Raising a lower bound a few operators at a time: one Si–C σ bond and one unpaired electron of the radical C[CH][SiH3] with its C2–Si bond stretched to 3.20 Å

The radical C₂H₇Si (SMILES C[CH][SiH3], with its heavy atoms numbered from the left), with its C2–Si bond stretched from 1.85 to 3.20 Å. We keep 3 electrons in 3 atom-centred combinations of ROHF/6-31G* orbitals of the doublet, and freeze the other 30. They are 1 = sp(C2→Si), 2 = sp(Si→C2), 3 = p(C2).

Let a_p and b_p remove an up and a down electron from orbital p, and E_pq = a_p†a_q + b_p†b_q. Then H = Σ h_pq E_pq + ½ Σ (pq|rs) (E_pq E_rs − δ_qr E_ps) is defined by these rounded integrals, with h_pq = h_qp and (pq|rs) = (qp|rs) = (rs|pq). Any others are set to zero. That can drop small repulsion integrals, apart from their mean field, which we add to h. With that and the rounding, this H is only a model of the active space. Energies are in millihartree.
h11 = −1209, h22 = −763, h33 = −1041, h12 = −87
(11|11) = 624, (11|22) = 247, (11|33) = 501, (22|22) = 393, (22|33) = 202, (33|33) = 543
(12|12) = 7, (13|13) = 47, (23|23) = 2
(11|12) = −2, (22|12) = 5, (33|12) = −7
(13|23) = 4

E₀ is the lowest energy of this finite-basis H for N↑ = 2 up and N↓ = 1 down electrons. Write u_p = a_p†a_p and d_p = b_p†b_p for the occupations. ⟨H⟩ is linear in the moments, the expectation values of normal-ordered products, which make up the reduced density matrices (RDMs). As H is real, we can take the state to be real, so that a product and its adjoint have the same moment. Minimizing ⟨H⟩ over all values of the moments that meet a chosen set of necessary conditions is a semidefinite program, and gives a lower bound (the variational 2-RDM method, or bootstrap).

The N-representability conditions that we impose are:
- Sum rules: ⟨(N↑ − 2)X⟩ = ⟨(N↓ − 1)X⟩ = 0, where X is 1, a_p†a_q or b_p†b_q.
- Products of occupations have the moments of some probability distribution over determinants. Any other moment has the box bounds ±0.5.
- The square O†O has ⟨O†O⟩ ≥ 0 for every real combination O of the operators in a chosen basis, so that their moment matrix ⟨A†B⟩ is positive semidefinite. It has a block for each way of changing N↑ and N↓: a†a (with b†b and 1), a†b, b†a, aa, ba, bb, a†a†, a†b†, b†b†, a, b, a† and b†. Complete blocks give the P (pair), Q (hole pair) and G (particle–hole) conditions.

This H is small enough to diagonalize, so we do that first. To make a trial state, we take the main kets of the exact lowest state, and optimize and round their amplitudes. This trial state, which we don't normalize, gives an upper bound. In its kets, pq creates the singlet pair a_p†b_q† + a_q†b_p†, pp creates a_p†b_p†, and a lone p creates a_p†.
ψ = 20|12 3⟩ + 11|11 3⟩ + 7|22 3⟩ + 5|13 2⟩
Its energy is U ≈ −2190.079, and its correlation energy, counted from the determinant of its most occupied natural orbitals, is 47. The orbitals hold 1.09, 0.91 and 1.00 electrons. By the gap we mean U minus the lower bound, and by a gain or loss a rise or fall of the lower bound. We also solve with complete blocks beforehand, and use that bound and E₀ to judge our progress and decide when to stop.

We start with an empty basis. The bound is then −2446.0.

At each step we look for single operators or small groups that would rule out the current minimizer, and shortlist them, mainly by cheap estimates that use ψ. We try each candidate by solving again, and keep the one that raises the bound most per operator. Those that we show or work through are picked afterwards: the winner, and a sample that favours large gains and violations. Choices are made before rounding, and ties or very near ties are broken arbitrarily. Gains, losses and computed bounds follow from the rounded gaps, so a very small gain or loss shows as zero. Moments, matrix entries, weights and other diagnostics are each rounded from unrounded values, so they can disagree in the last digits, or show as zero when small. Numbers are computed in floating point unless they are called proved. Proved bounds are rounded outwards, and the windows between them come from the printed numbers, as do percentages. By the minimizer we mean the optimal moments, taken near their analytic centre if they aren't unique.

The dual solution is a certificate: it writes ⟨H⟩ as the bound plus nonnegative terms, such as weighted squares. A term's slack is its value in ψ, so the slacks add up to the gap and show where the bound, or ψ, falls short. In a tight certificate, an operator's square can therefore have a large weight only if the operator nearly annihilates ψ. A certificate's split into squares isn't unique, so squares that we quote in different places can come from different splits.

Step 1. The gap is 255.9. We try 22 candidates, and show 8.
(a) The minimizer has ⟨a1†b1†b3a3⟩ = −0.5 (0.00 in ψ; coefficient 94 in ⟨H⟩, counting every term with this moment), ⟨d1⟩ = 0 (0.42 in ψ), ⟨d3⟩ = 0, ⟨u1d3⟩ = 0 and ⟨u3d1⟩ = 0. For O = a1†b3 − a3†b1,
⟨O†O⟩ = [⟨d3⟩ − ⟨u1d3⟩] + [⟨d1⟩ − ⟨u3d1⟩] + 2⟨a1†b1†b3a3⟩ = 0.00 + 0.00 − 1.00 = −1.00, against 0 in ψ.
Adding a1†b3 and a3†b1 would constrain ⟨a1†b1†b3a3⟩, whose box-bound term has slack 47. They gain 47.0.
(b) The minimizer has ⟨u1d1⟩ = 0 and ⟨u3d3⟩ = 0. For O = b1a1 + b3a3,
⟨O†O⟩ = ⟨u1d1⟩ + ⟨u3d3⟩ + 2⟨a1†b1†b3a3⟩ = 0.00 + 0.00 − 1.00 = −1.00, against 0.15 in ψ.
Adding b1a1 and b3a3 would constrain ⟨a1†b1†b3a3⟩, whose box-bound term has slack 47. They gain 47.0.
Gains from other candidates: a1†a3, a2†a3 and b1†b3 → 65.2; a3†a1 and b1†b3 → 20.0; a1†b1 and a3†b3 → 42.4; b2†a1 and b2†a2 → 14.0; a1†b1† and a3†b3† → 47.0; a1†b2† and a2†b2† → 14.0.
We keep a1†b3 and a3†b1.

In tables, O combines the new operators, and perhaps some already in the basis, so that its square has a negative average at the minimizer.

Step 2. The gap is 208.9. We try 22 candidates, and show 11.
Terms with most slack, taking at most one from each block: 94(0.5 + ⟨a1†b3†b1a3⟩) has 38; 230⟨u1u3d1⟩ has 34.
The off-diagonal moments that lower the minimizer's energy most, relative to ψ, are ⟨a1†b3†b1a3⟩ = −0.5 (−0.09 in ψ; coefficient 94 in ⟨H⟩), ⟨a1†a2⟩ = 0.5 (0.37 in ψ; coefficient −174 in ⟨H⟩) and ⟨b1†b2⟩ = 0.5 (0.40 in ψ; coefficient −174 in ⟨H⟩).
The minimizer has ⟨d3a1†a2⟩ = 0.5 (0.00 in ψ; coefficient −14 in ⟨H⟩), ⟨u2⟩ = 0 (0.36 in ψ), ⟨d3⟩ = 0 and ⟨u1u2⟩ = 0. For O = a1†a2 − d3,
⟨O†O⟩ = [⟨u2⟩ − ⟨u1u2⟩] + ⟨d3⟩ − 2⟨d3a1†a2⟩ = 0.00 + 0.00 − 1.00 = −1.00, against 0.36 in ψ.
Adding a1†a2 and d3 would constrain ⟨d3a1†a2⟩, whose box-bound term has slack 9. They gain 12.0.
Other candidates:
add | O | ⟨O†O⟩ | in ψ | gain
1, a1†a2 | a1†a2 − 0.4 | −0.24 | 0.20 | 11.2
a1†a3, a2†a3 | a1†a3 + 0.4 a2†a3 | −0.24 | 0.14 | 20.0
a1†a3, a2†a3, b1†b3 | a1†a3 + b1†b3 + 0.6 a2†a3 | −1.8 | 0.04 | 65.2
a1†a3, b1†b3 | a1†a3 + b1†b3 | −1.0 | 0.18 | 42.4
a2†b3 | a1†b3 + a2†b3 | −1.0 | 0 | 16.0
a2†b3, a3†b2 | a1†b3 + a2†b3 − a3†b2 | −3.0 | 0 | 22.0
a3a1, a3a2 | a3a2 − 0.4 a3a1 | −0.24 | 0.14 | 20.0
b3a1, b1a3 | b3a1 + b1a3 | −1.0 | 0.27 | 42.4
a1†b2†, a2†b1†, a2†b2† | a1†b2† + a2†b2† + 0.4 a2†b1† | −2.6 | 0.18 | 26.9
a1†b3†, a3†b1† | a1†b3† + a3†b1† | −1.0 | 0.18 | 42.4
We keep a1†a3, a2†a3 and b1†b3. The new certificate has a2†a3 in the square of a1†a3 + 0.86 a2†a3 + 0.04 b1†b3, with weight 117, and its cross terms with a2†a3 supply all of the coefficient 8 of ⟨a2†b3†b1a3⟩ in ⟨H⟩.

Step 3. The gap is 143.7. We try 22 candidates, and show 9.
Terms with most slack: 230⟨u1u3d1⟩ has 34; the square of a1†a3 + 0.92 a2†a3 − 0.17 b1†b3 with weight 98 has 19; 293⟨u2u3d2⟩ has 18.
(a) The minimizer has ⟨d3a1†a2⟩ = 0.5 (0.00 in ψ; coefficient −14 in ⟨H⟩), ⟨u1d3⟩ = 0.05 and ⟨u2d3⟩ = 0.05. For O = b3a1 − b3a2,
⟨O†O⟩ = ⟨u1d3⟩ + ⟨u2d3⟩ − 2⟨d3a1†a2⟩ = 0.05 + 0.05 − 1.00 = −0.90, against 0.061 in ψ.
Adding b3a1 and b3a2 would constrain ⟨d3a1†a2⟩, whose box-bound term has slack 5. They gain 10.0.
(b) The minimizer has ⟨d2a1†a2⟩ = −0.5 (0.17 in ψ; coefficient 10 in ⟨H⟩) and ⟨a1†b2†b1a2⟩ = −0.5 (0.37 in ψ; coefficient 14 in ⟨H⟩). For A = a2†b2†, B = a1†b2† and C = a2†b1†,
⟨A†A⟩ = 1 − ⟨u2⟩ − ⟨d2⟩ + ⟨u2d2⟩ = 0
⟨A†B⟩ = −⟨a1†a2⟩ + ⟨d2a1†a2⟩ = −0.97, ⟨B†B⟩ = 1 − ⟨u1⟩ − ⟨d2⟩ + ⟨u1d2⟩ = 0.41
⟨A†C⟩ = −⟨b1†b2⟩ + ⟨u2b1†b2⟩ = −0.5, ⟨B†C⟩ = ⟨a1†b2†b1a2⟩ = −0.5, ⟨C†C⟩ = 1 − ⟨u2⟩ − ⟨d1⟩ + ⟨u2d1⟩ = 0.54
So O = A + 0.8B + 0.6C has ⟨O†O⟩ = −2.2, against 0.21 in ψ.
Adding a1†b2†, a2†b1† and a2†b2† would constrain ⟨b1†b2⟩, ⟨a1†b2†b1a2⟩ and ⟨d2a1†a2⟩, whose box-bound terms have slack 16 + 12 + 9 = 37. They gain 21.0.
(c) The minimizer has ⟨d3⟩ = 0.05. For O = a1†b3 + a2†b3,
⟨O†O⟩ = [⟨d3⟩ − ⟨u1d3⟩] + [⟨d3⟩ − ⟨u2d3⟩] − 2⟨d3a1†a2⟩ = 0.00 + 0.00 − 1.00 = −1.00, against 0 in ψ.
Adding a2†b3 would constrain ⟨d3a1†a2⟩ and ⟨a2†b1†b3a3⟩, whose box-bound terms have slack 5 + 4 = 9. It gains 15.6.
Gains from other candidates: a3†a2 → 4.0; b2†b3 → 6.0; a2†b3 and a3†b2 → 21.6; b1†a2 and b2†a1 → 6.2; b1†a2, b2†a1 and b2†a2 → 18.0; b1a1 and b2a2 → 7.0.
We keep a2†b3, which moves an electron from p(C2) to sp(Si→C2) and flips its spin. The new certificate has a2†b3 in the square of a2†b3 + 0.12 a1†b3 − 0.04 a3†b1, with weight 103, and its cross terms with a2†b3 supply all of the coefficient 8 of ⟨a2†b1†b3a3⟩ in ⟨H⟩.

Step 4. The gap is 128.1. We try 22 candidates, and show 9.
Slack in each block or other part of the certificate, leaving out any that rounds to zero: box bounds 59, determinants 51, a†a 18.
(a) The minimizer has ⟨a2†b3†b2a3⟩ = −0.5 (0.12 in ψ; coefficient 4 in ⟨H⟩), ⟨a1†b3†b2a3⟩ = −0.5 (−0.04 in ψ; coefficient 8 in ⟨H⟩), ⟨u3⟩ = 0.95, ⟨d3⟩ = 0.05, ⟨u1u3⟩ = 0.54, ⟨u2u3⟩ = 0.41, ⟨d2d3⟩ = 0 and ⟨u3a1†a2⟩ = 0.47. For O = b2†b3 + 0.8 a1†a3 + 0.7 a2†a3,
⟨O†O⟩ = [⟨d3⟩ − ⟨d2d3⟩] + 0.64[⟨u3⟩ − ⟨u1u3⟩] + 0.49[⟨u3⟩ − ⟨u2u3⟩] + 1.6⟨a1†b3†b2a3⟩ + 1.4⟨a2†b3†b2a3⟩ − 1.12⟨u3a1†a2⟩ = 0.05 + 0.26 + 0.26 − 0.80 − 0.70 − 0.53 = −1.46, against 0.24 in ψ.
Adding b2†b3 would constrain ⟨a1†b3†b2a3⟩ and ⟨a2†b3†b2a3⟩, whose box-bound terms have slack 4 + 2 = 6. It gains 5.9.
(b) The minimizer has ⟨a1†b1†b2a2⟩ = −0.5 (0.09 in ψ; coefficient 14 in ⟨H⟩), ⟨a1†b2†b1a2⟩ = −0.5 (0.37 in ψ; coefficient 14 in ⟨H⟩), ⟨d1a1†a2⟩ = 0.5 (0.20 in ψ; coefficient −4 in ⟨H⟩), ⟨u1d1⟩ = 0, ⟨u1d2⟩ = 0.54, ⟨u2d1⟩ = 0.41, ⟨u2d2⟩ = 0, ⟨u1b1†b2⟩ = 0.5, ⟨d2a1†a2⟩ = −0.03 and ⟨u2b1†b2⟩ = 0. For O = b1a1 − 0.6 b2a1 − 0.6 b1a2 + 0.6 b2a2,
⟨O†O⟩ = ⟨u1d1⟩ + 0.36⟨u1d2⟩ + 0.36⟨u2d1⟩ + 0.36⟨u2d2⟩ − 1.2⟨u1b1†b2⟩ − 1.2⟨d1a1†a2⟩ + 1.2⟨a1†b1†b2a2⟩ + 0.72⟨a1†b2†b1a2⟩ − 0.72⟨d2a1†a2⟩ − 0.72⟨u2b1†b2⟩ = 0.34 (diagonal) − 2.14 (cross terms) = −1.80, against 0.04 in ψ.
Adding b1a1, b2a1, b1a2 and b2a2 would constrain ⟨a1†b2†b1a2⟩, ⟨a1†b1†b2a2⟩, ⟨d1a1†a2⟩ and ⟨u1b1†b2⟩, whose box-bound terms have slack 12 + 8 + 4 + 3 = 27. They gain 56.0.
Gains from other candidates: u1, a1†a2 and b2†b1 → 11.6; b3†b2 → 5.8; a1†b1, a2†b1 and a2†b2 → 14.4; a1†b2, a2†b1 and a3†b3 → 17.0; a3†b2 → 6.0; b1†a1, b1†a2, b2†a1 and b2†a2 → 28.8; b1a1 and b2a2 → 7.0.
We keep b1a1, b2a1, b1a2 and b2a2. The operator b2a1 − 1.2 b1a1 takes an electron from the antibonding combination of sp(Si→C2) and sp(C2→Si), φ2 − 1.2φ1 (where φ_p is orbital p), which holds only 0.08 down electrons. So its square averages to only 0.056 in ψ, against 0.49 for b2a1 alone. The new certificate has b2a1 in the square of b1a1 − 0.56 b2a1 + 0.25 b2a2 − 0.15 b1a2, with weight 81, and its cross terms with b2a1 supply all of the coefficient 14 of ⟨a1†b2†b1a2⟩ in ⟨H⟩.

Step 5. The gap is 72.1. We try 22 candidates, and show 11.
Slack by part: box bounds 23, determinants 25, a†a 16, ba 8.
Terms with most slack: 163⟨u1u3d1⟩ has 24; the square of a1†a3 + 0.84 a2†a3 − 0.09 b1†b3 with weight 89 has 15; 101(0.5 − ⟨u3b1†b2⟩) has 10.
(a) The minimizer has ⟨u2⟩ = 0.52 (0.36 in ψ), ⟨u2b1†b2⟩ = 0.07 (0.13 in ψ; coefficient 10 in ⟨H⟩), ⟨d1⟩ = 0.45, ⟨d2⟩ = 0.49, ⟨u2d1⟩ = 0.45, ⟨u2d2⟩ = 0.01 and ⟨b1†b2⟩ = 0.44. For O = a2†b2† + 0.6 a2†b1†,
⟨O†O⟩ = [1 − ⟨u2⟩ − ⟨d2⟩ + ⟨u2d2⟩] + 0.36[1 − ⟨u2⟩ − ⟨d1⟩ + ⟨u2d1⟩] + 1.2[⟨u2b1†b2⟩ − ⟨b1†b2⟩] = 0.00 + 0.17 − 0.44 = −0.27, against 0.001 in ψ.
Adding a2†b1† and a2†b2† gains 42.1.
(b) The minimizer has ⟨a2†b3†b2a3⟩ = −0.5 (0.12 in ψ; coefficient 4 in ⟨H⟩), ⟨a1†b3†b2a3⟩ = −0.5 (−0.04 in ψ; coefficient 8 in ⟨H⟩), ⟨u3⟩ = 0.78, ⟨d3⟩ = 0.07, ⟨u1u3⟩ = 0.48, ⟨u2u3⟩ = 0.31, ⟨d2d3⟩ = 0 and ⟨u3a1†a2⟩ = 0.38. For O = b2†b3 + 0.8 a1†a3 + 0.7 a2†a3,
⟨O†O⟩ = [⟨d3⟩ − ⟨d2d3⟩] + 0.64[⟨u3⟩ − ⟨u1u3⟩] + 0.49[⟨u3⟩ − ⟨u2u3⟩] + 1.6⟨a1†b3†b2a3⟩ + 1.4⟨a2†b3†b2a3⟩ − 1.12⟨u3a1†a2⟩ = 0.07 + 0.19 + 0.23 − 0.80 − 0.70 − 0.43 = −1.44, against 0.24 in ψ.
Adding b2†b3 gains 6.0.
(c) The minimizer has ⟨a1†b2†b3a3⟩ = −0.5 (0.00 in ψ; coefficient 8 in ⟨H⟩) and ⟨u1⟩ = 0.69. For O = a3†a1 + 0.9 b2†b3 + 0.5 b3†b2,
⟨O†O⟩ = [⟨u1⟩ − ⟨u1u3⟩] + 0.81[⟨d3⟩ − ⟨d2d3⟩] + 0.25[⟨d2⟩ − ⟨d2d3⟩] + 1.8⟨a1†b2†b3a3⟩ + ⟨a1†b3†b2a3⟩ = 0.21 + 0.06 + 0.12 − 0.90 − 0.50 = −1.01, against 0.15 in ψ.
Adding a3†a1, b2†b3 and b3†b2 gains 16.1, and separately they gain 4.2, 6.0 and 5.9.
Gains from other candidates: a3†a1 → 4.2; b3†b2 → 5.9; a3†b2 → 6.6; b1†a3 and b2†a3 → 7.3; b3a3 → 10.6; a1†b2†, a2†b2† and a3†b3† → 37.5; a1†b2† and a3†b3† → 2.0; a2†b1†, a2†b2† and a3†b3† → 43.9.
We keep a2†b1† and a2†b2†. The operator a2†b1† + 1.2 a2†b2† puts an electron into the bonding combination of sp(C2→Si) and sp(Si→C2), φ1 + 1.2φ2, which already holds 0.89 down electrons. So its square averages to only 0.056 in ψ, against 0.49 for a2†b1† alone. The new certificate has a2†b1† in the square of a2†b2† + 0.45 a2†b1†, with weight 214.

Step 6. The gap is 30.0. We try 22 candidates, and show 10.
Terms with most slack: the square of a1†a3 + 0.99 a2†a3 − 0.18 b1†b3 with weight 47 has 11; 8.0(0.5 + ⟨a1†b2†b3a3⟩) has 4.0; 8.0(0.5 + ⟨a1†b3†b2a3⟩) has 3.7.
(a) The minimizer has ⟨a2†b2†b3a3⟩ = −0.5 (0.00 in ψ; coefficient 4 in ⟨H⟩), ⟨u2d2⟩ = 0.03 and ⟨u3d3⟩ = 0.13. For O = b2a2 + 0.9 b3a3,
⟨O†O⟩ = ⟨u2d2⟩ + 0.81⟨u3d3⟩ + 1.8⟨a2†b2†b3a3⟩ = 0.03 + 0.11 − 0.90 = −0.76, against 0.060 in ψ.
Adding b3a3 would constrain ⟨a1†b2†b3a3⟩ and ⟨a2†b2†b3a3⟩, whose box-bound terms have slack 4.0 + 2.0 = 6.0. It gains 8.7.
(b) The minimizer has ⟨a1†b2†b3a3⟩ = −0.5 (0.00 in ψ; coefficient 8 in ⟨H⟩), ⟨d2⟩ = 0.40, ⟨d3⟩ = 0.13, ⟨u1d3⟩ = 0.07 and ⟨u3d2⟩ = 0.40. For O = a3†b2 − 0.9 a1†b3,
⟨O†O⟩ = [⟨d2⟩ − ⟨u3d2⟩] + 0.81[⟨d3⟩ − ⟨u1d3⟩] + 1.8⟨a1†b2†b3a3⟩ = 0.00 + 0.05 − 0.90 = −0.85, against 0 in ψ.
Adding a3†b2 would constrain ⟨a1†b2†b3a3⟩, ⟨a2†b2†b3a3⟩ and ⟨u3b1†b2⟩, whose box-bound terms have slack 4.0 + 2.0 + 0.5 = 6.5. It gains 6.7.
Gains from other candidates: a3†a1, b2†b3 and b3†b2 → 14.5; a3†a2 → 2.3; b2†b3 → 6.0; b1†a3, b2†a3 and b3†a1 → 2.4; b2†a1 and b3†a3 → 0.6; b3a2, b1a3 and b2a3 → 6.6; a1†b2† and a3†b3† → 11.0; a3†b3† → 1.8.
We keep b3a3, which takes a pair from p(C2).

Step 7. The gap is 21.25. We try 22 candidates, and show 9.
Slack by part: box bounds 6.2, determinants 1.8, a†a 10.9, ba 1.8, a†b† 0.6.
(a) The minimizer has ⟨a1†b3†b2a3⟩ = −0.5 (−0.04 in ψ; coefficient 8 in ⟨H⟩), ⟨u1d3⟩ = 0.07 and ⟨u3d2⟩ = 0.38. For O = b3a1 + 0.7 b2a3,
⟨O†O⟩ = ⟨u1d3⟩ + 0.49⟨u3d2⟩ + 1.4⟨a1†b3†b2a3⟩ = 0.07 + 0.19 − 0.70 = −0.44, against 0.24 in ψ.
Adding b3a1 and b2a3 gains 2.62, though neither helps alone.
(b) The minimizer has ⟨d2⟩ = 0.42, ⟨d3⟩ = 0.09, ⟨u1d2⟩ = 0.42 and ⟨u3d3⟩ = 0.09. For O = a1†b2 − a3†b3,
⟨O†O⟩ = [⟨d2⟩ − ⟨u1d2⟩] + [⟨d3⟩ − ⟨u3d3⟩] + 2⟨a1†b3†b2a3⟩ = 0.00 + 0.00 − 1.00 = −1.00, against less than 0.01 in ψ.
Adding a1†b2 and a3†b3 gains 4.00, though neither helps alone.
(c) The minimizer has ⟨a2†b3†b2a3⟩ = −0.5 (0.12 in ψ; coefficient 4 in ⟨H⟩), ⟨u3⟩ = 0.80, ⟨u1u3⟩ = 0.48, ⟨u2u3⟩ = 0.32, ⟨d2d3⟩ = 0 and ⟨u3a1†a2⟩ = 0.39. For O = b2†b3 + 0.8 a1†a3 + 0.7 a2†a3,
⟨O†O⟩ = [⟨d3⟩ − ⟨d2d3⟩] + 0.64[⟨u3⟩ − ⟨u1u3⟩] + 0.49[⟨u3⟩ − ⟨u2u3⟩] + 1.6⟨a1†b3†b2a3⟩ + 1.4⟨a2†b3†b2a3⟩ − 1.12⟨u3a1†a2⟩ = 0.09 + 0.20 + 0.24 − 0.80 − 0.70 − 0.44 = −1.41, against 0.24 in ψ.
Adding b2†b3 gains 5.99.
Gains from other candidates: b3a1, b3a2 and b2a3 → 4.37; b3a2, b1a3 and b2a3 → 6.42; b3a2 and b2a3 → 1.69; a1†b1† → 0.68; a1†b3† and a3†b2† → 2.18; a2†b3†, a3†b1† and a3†b2† → 2.42.
We keep b2†b3, which moves an electron from p(C2) to sp(Si→C2). The new certificate has b2†b3 in the square of a1†a3 + 0.74 b1†b3 + 0.5 a2†a3 + 0.05 b2†b3, with weight 82, and its cross terms with b2†b3 supply all of the coefficient 8 of ⟨a1†b3†b2a3⟩ in ⟨H⟩.

If a square averages to −v at the minimizer, forcing it up to zero should raise the bound by about kv²/2, where k is its stiffness. A new operator often gains more than that, since it allows other squares too. One extra solve gives the stiffness of every square: 1/k = gᵀ(∇²Φ)⁻¹g, where g is the gradient of that average with respect to the independent moments, and Φ = −μ Σ log det is the interior-point solver's barrier, summed over the blocks and scalar inequalities, at the central path's point with μ = gap/200. These estimates can be a poor guide, so we leave them out at steps where box bounds account for much of the gap.

Step 8. The gap is 15.26. We try 22 candidates, and show 6.
Slack by part: determinants 1.8, a†a 11.1, ba 1.8, a†b† 0.6.
Off the diagonal, the energy is lowered most by ⟨a1†b3†b1a3⟩ = −0.17 (−0.09 in ψ; coefficient 94 in ⟨H⟩), ⟨a1†a2⟩ = 0.394 (0.372 in ψ; coefficient −174 in ⟨H⟩) and ⟨a1†b2†b1a2⟩ = 0.11 (0.37 in ψ; coefficient 14 in ⟨H⟩).
add | lowest eigenvector of the enlarged matrix | eigenvalue −v | eigenvector's square in ψ | k | kv²/2 | gain
a3†a2 | 0.9 b1†b3 − 0.2 a2†a3 + 0.2 a1†a3 + 0.2 a3†a2 + … | −0.0063 | 0.039 | 6300 | 0.13 | 0.27
b3†b2 | 0.8 a1†a3 + 0.5 a2†a3 + 0.3 b3†b2 + 0.1 b1†b3 + … | −0.062 | 0.13 | 740 | 1.4 | 1.12
a3†b2 | 0.7 a3†b2 − 0.6 a1†b3 + 0.3 a3†b1 − 0.2 a2†b3 | −0.21 | 0 | 120 | 2.6 | 1.13
a1†b1†, a1†b2†, a3†b3† | 0.6 a1†b2† + 0.5 a2†b2† + 0.5 a1†b1† + 0.3 a3†b3† + … | −0.26 | 0.009 | 53 | 1.8 | 12.86
a1†b2† | 0.8 a2†b2† + 0.5 a1†b2† + 0.2 a2†b1† | −0.14 | 0.008 | 110 | 1.1 | 2.93
a3†b3† | 0.9 a2†b2† + 0.4 a2†b1† + 0.2 a3†b3† | −0.010 | 0.0015 | 8700 | 0.44 | 0.83
We keep a1†b1†, a1†b2† and a3†b3†. To see why a2†b2† and a1†b2† go together, note that a2†b2†|11 3⟩ = −a1†b2†|12 3⟩. These kets have amplitudes 11 and 20 in ψ, so they cancel in a2†b2† + 0.55 a1†b2†. Its square averages to 0.0092 in ψ, against 0.15 for a2†b2† alone. The new certificate has a1†b2† in the square of a2†b2† + 0.75 a1†b2† + 0.33 a1†b1† + 0.11 a3†b3† + …, with weight 102, and its cross terms with a1†b2† supply −152 of the coefficient −174 of ⟨a1†a2⟩ in ⟨H⟩.

Step 9. The gap is 2.399. We try 22 candidates, and show 6.
Terms with most slack: the square of b1†b3 + 0.38 a1†a3 − 0.08 b2†b3 − 0.04 a2†a3 with weight 67 has 1.3; 19⟨u1u2d3⟩ has 0.6.
add | eigenvector | −v | in ψ | k | kv²/2 | gain
a3†a1, b3†b1, b3†b2 | 0.7 a3†a1 + 0.6 b3†b1 − 0.4 b3†b2 + 0.2 b1†b3 + … | −0.060 | 0.0092 | 970 | 1.7 | 2.021
a2†b1, a2†b2, a3†b3 | 0.7 a3†b3 + 0.6 a2†b1 − 0.4 a2†b2 | −0.20 | 0.014 | 310 | 6.2 | 2.221
a2†b1, a3†b3 | 0.8 a3†b3 + 0.6 a2†b1 | −0.12 | 0.006 | 320 | 2.3 | 1.944
b3a1, b1a3, b2a3 | 0.7 b3a1 + 0.6 b1a3 − 0.4 b2a3 | −0.087 | 0.0095 | 520 | 2.0 | 2.173
b3a2, b1a3, b2a3 | 0.7 b3a2 − 0.6 b1a3 + 0.4 b2a3 | −0.16 | 0.081 | 320 | 4.1 | 1.122
a1†b3†, a3†b1† | 0.9 a3†b1† + 0.4 a1†b3† | −0.032 | 0.011 | 3100 | 1.6 | 0.979
We keep a2†b1 and a3†b3. Note that a3†b3|13 2⟩ = −a2†b1|11 3⟩. These kets have amplitudes 5 and 11 in ψ, so they cancel in a3†b3 + 0.45 a2†b1. Its square averages to less than 0.00001 in ψ, against 0.030 for a3†b3 alone. The new certificate has a2†b1 in the square of a3†b3 + 0.51 a2†b1, with weight 30.

With 19 operators added, the bound is −2190.534 and the gap is 0.455. We stop here, because little is left to gain in this way.

To judge what completing one block would gain, we can add up kv²/2 over the negative eigenvectors that it would have at the last minimizer:
block | lowest eigenvalue | Σ kv²/2 | gain
a†a | −0.12 | 1.7 | 0.277
a†b | −0.17 | 2.8 | 0.277
b†a | 0 | 0 | 0.000
aa | 0.036 | 0 | 0.000
ba | −0.12 | 1.7 | 0.277
bb | 0 | 0 | 0.000
a†a† | 0 | 0 | 0.000
a†b† | 0 | 0 | 0.000
b†b† | 0.036 | 0 | 0.000
Completing every block, which gives all of P, Q and G, would leave a gap of 0.178. Adding the T1 and T2 conditions as well, ⟨O†O + OO†⟩ ≥ 0 for every cubic O, would leave 0.178.

For a proof in whole numbers, we take the conditions that we chose, and leave out operators or split blocks wherever that loses little. We then search for whole numbers near their sum-of-squares certificate for 10⟨H⟩, by lattice reduction and simulated annealing. Each Gram matrix Z below is given by its lower triangle. It is positive semidefinite, since in Gaussian elimination every pivot is positive, and so Σ Z_AB ⟨A†B⟩ ≥ 0.

b1†b3: 872
a1†a3: 470 256
a2†a3: 200 110 48
b2†b3: 63 40 20 20
Pivots: 872, 2.7, 0.32, 0.74

a3†b3: 313
a2†b1: 160 82
Pivots: 313, 0.21

b2a2: 2854
b1a1: 70 568
b1a2: −637 −166 449
b2a1: −604 −203 −11 334
b3a3: −22 118 −95 16 82
Pivots: 2854, 566, 267, 0.02, 22

a2†b2†: 2407
a1†b1†: 0 1076
a1†b2†: 724 253 551
a2†b1†: 757 216 81 424
a3†b3†: 42 352 24 135 143
Pivots: 2407, 1076, 274, 0.09, 6.9

Sum rules: (N↑ − 2)(−140 b1†b2) + (N↓ − 1)(−140 a1†a2 − 94 b1†b2)
Subtract the averages of all these from 10⟨H⟩. For example, these coefficients of 10⟨H⟩ split as follows:
⟨a1†a2⟩: −1740 = −1880 (a†b†) + 140 (sum rules)
⟨b1†b2⟩: −1740 = −2020 (a†b†) + 280 (sum rules)
⟨u3a1†a2⟩: −220 = −220 (a†a)
⟨a1†b2†b1a2⟩: 140 = −22 (ba) + 162 (a†b†)
⟨a1†b3†b1a3⟩: 940 = 940 (a†a)
⟨u3b1†b2⟩: −140 = −140 (sum rules)
The part of the remainder that has only occupations is −4601 − 10463⟨u1⟩ − 4799⟨u2⟩ − 10571⟨u3⟩ − 10672⟨d1⟩ − 4672⟨d2⟩ − 11472⟨d3⟩ + 2400⟨u1u2⟩ + 4796⟨u1u3⟩ + 4596⟨u1d1⟩ + 1585⟨u1d2⟩ + 5010⟨u1d3⟩ + 2048⟨u2u3⟩ + 1679⟨u2d1⟩ − 1331⟨u2d2⟩ + 2020⟨u2d3⟩ + 5010⟨u3d1⟩ + 2020⟨u3d2⟩ + 5518⟨u3d3⟩ + 2400⟨d1d2⟩ + 5412⟨d1d3⟩ + 2020⟨d2d3⟩.
Its lowest values on determinants are −21906 on u2u3d1, −21906 on u1u3d2, −21906 on u2u3d2, −21905 on u1u3d1, −21905 on u1u2d3 and −21881 on u1u2d2.
Every other moment cancels.
So E₀ ≥ −21906/10. The computed bound was −2190.534, so this shorter proof gives up 0.066.

With the trial state, we have proved −2190.600 ≤ E₀ ≤ −2190.079, a window of 0.521, or 1.1% of ψ's correlation energy. Our earlier diagonalization gave E₀ ≈ −2190.257, so the lower bound is off by 0.343 and the upper by 0.178.